Lower bounds from spin-reflection positivity for an acyclic C₁₂H₁₄ non-Kekulé diradical in the Pariser–Parr–Pople model

The molecule is C₁₂H₁₄, with the SMILES [CH2]C(=C)C=CC(=C)C(=C)C([CH2])=C. Its 12 carbons, numbered in that order, have one π orbital each, and the 11 bonds are 1–2–3, 4–5–6–7, 8–9, 10–11, 2–4, 6–8, 8–10 and 10–12. The Hamiltonian is H = −t Σ hᵢⱼ + U Σ nᵢ↑nᵢ↓ + Σ Vᵢⱼ(nᵢ − 1)(nⱼ − 1), where hᵢⱼ = Σσ (c†ᵢσ cⱼσ + h.c.) hops along a bond. Here t = 2.4 eV and U = 11.26 eV. The geometry is idealized as flat, with bonds of 1.4 Å and 120° angles; 1–2–4–5, 2–4–5–6, 4–5–6–8, 5–6–8–10 and 6–8–10–11 are trans. The last sum has each pair of atoms once. At r Å apart, Vᵢⱼ is Ohno's form U/√(1 + (Ur/14.4)²) rounded to 0.01 eV, which at the shortest distances gives 7.59 eV at 1.40 Å, 5.25 eV at 2.425 Å and 4.68 eV at 2.80 Å.

E(M) is the lowest energy of this finite lattice model with 12 π electrons and Sᶻ = M, that is, with total spin at least M. We certify these energies and the spin gap.

Bounds are rounded outwards (lower ones down, upper ones up), unless marked ≈. Differences and percentages come from the printed numbers, and errors marked < are rounded up.

Atoms 1, 3, 4, 6, 9 and 10 form one sublattice, against six in the other, and we start from half the difference, M = 0. Exchange particles and holes for the down spins, with a sign on one sublattice. A state becomes a 924×924 matrix W, indexed by the occupations a of six up electrons and b of six down holes. H acts as L(W) = TW + WT + D∘W, where T is the spinless hopping, ∘ multiplies entries, and D(a, b) = ½Σᵢⱼ Vᵢⱼ(aᵢ − bᵢ)(aⱼ − bⱼ) with Vᵢᵢ = 11.26 eV. Moving one electron from atom 1 to 2 costs D = 11.26 − 7.59 = 3.67 eV. The matrix V has no eigenvalue below 1.74 eV, so the cross term −a·Vb is minus a Gram matrix.

Replacing a Hermitian W by |W| can't raise that term and changes no other, so some lowest state has W₀ ⪰ 0 (Lieb). If W ≻ 0 and L(W) ⪰ eW, then E(0) tr(W₀W) = tr(W₀L(W)) ≥ e tr(W₀W). This matrix form of Barta's bound needs only 924×924 factorizations for 853,776 amplitudes. The Hückel levels are ±5.253, ±4.435, ±3.394, ±1.837, ±1.096 and 0 (twice) eV. W = 1 has L(W) = 2T, so the lowest six give e ≈ 2×(−16.015) = −32.030 eV. The best determinant found gives −21.21152 eV and a converged Lanczos vector −22.66577 eV. Errors below are measured from the latter, as shares of the correlation energy between the two, 1.45425 eV.

The matrix exp(−βT) is a projected spin-density-wave state, and multiplying its entries by exp(−gD), a Jastrow factor, keeps it positive (β and g are in 1/eV). With tr W² = 1 and δ = 10⁻⁷ added to the diagonal, the largest e and the Rayleigh quotient bracket E(0) (a dash is below −100):

β | g = 0 | g = 0.02 | g = 0.05 | g = 0.07 | g = 0.1
0.3 | [−32.3, −20.5] | [−25.2, −20.3] | [−24.6, −19.7] | [−24.9, −19.2] | [−25.4, −18.3]
0.5 | [–, −21.4] | [−69, −21.72] | [−26.0, −21.80] | [−23.7, −21.68] | [−24.3, −21.2]
0.7 | [–, −21.2] | [–, −21.74] | [−39, −22.15] | [−25.6, −22.23] | [−24.3, −22.09]
1.5 | [–, −20.5] | [–, −21.2] | [−67, −22.03] | [−47, −22.32] | [−35, −22.46]
3 | [–, −20.3] | [–, −21.0] | [−85, −21.90] | [−69, −22.22] | [−56, −22.42]
10 | [–, −20.2] | [–, −21.0] | [–, −21.87] | [–, −22.20] | [–, −22.41]

The best lower bound here, at β = 0.5 and g = 0.07, errs by 71%, and the best upper bound, at β = 1.5 and g = 0.1, by 14%. The latter state's own lower bound is worse than that of W = 1. Lanczos vectors grown from W = 1 needn't be positive, so δ is tuned for their lower bounds.

steps | least eigenvalue of W | δ | E(0) ≥ | error | E(0) ≤ | error
4 | −0.03 | 0.1 | −27.33 | 321% | −18.611 | 279%
8 | −0.006 | 0.03 | −24.08 | 97% | −22.097 | 39%
12 | −0.01 | 0.3 | −26.99 | 297% | −22.572 | 6.4%
16 | −0.002 | 0.03 | −25.95 | 226% | −22.6567 | 0.62%
24 | −10⁻⁴ | 0.001 | −23.16 | 34% | −22.66563 | 0.0096%
32 | −5×10⁻⁶ | 10⁻⁴ | −22.741 | 5.2% | −22.66577 | <0.0007%

After 114 Lanczos steps, W's eigenvalues begin 0.635, 0.635, 0.161, 0.160 and 0.128, and six of the 924 are below 10⁻⁷. With δ = 10⁻⁹ it proves −22.66578 ≤ E(0) ≤ −22.66577 eV, in 16 s. Other sectors go the same way.

M | size of W | free electrons | E(M) ≥ | E(M) ≤ | E(M) − E(M − 1)
0 | 924 | −32.030 | −22.6658 | −22.6657 | –
1 | 792 | −32.030 | −22.6621 | −22.6620 | [0.0036, 0.0038]
2 | 495 | −29.838 | −21.0457 | −21.0456 | [1.6163, 1.6165]
3 | 220 | −26.164 | −18.5886 | −18.5885 | [2.4570, 2.4572]
4 | 66 | −19.376 | −13.5004 | −13.5003 | [5.0881, 5.0883]
5 | 12 | −10.506 | −7.2181 | −7.2180 | [6.2822, 6.2824]
6 | 1 | 0.000 | 0.0000 | 0.0000 | [7.2180, 7.2181]

So the ground state is a singlet, and the lowest state of higher spin is 0.0036 to 0.0038 eV above it, against 0.000 eV for free electrons.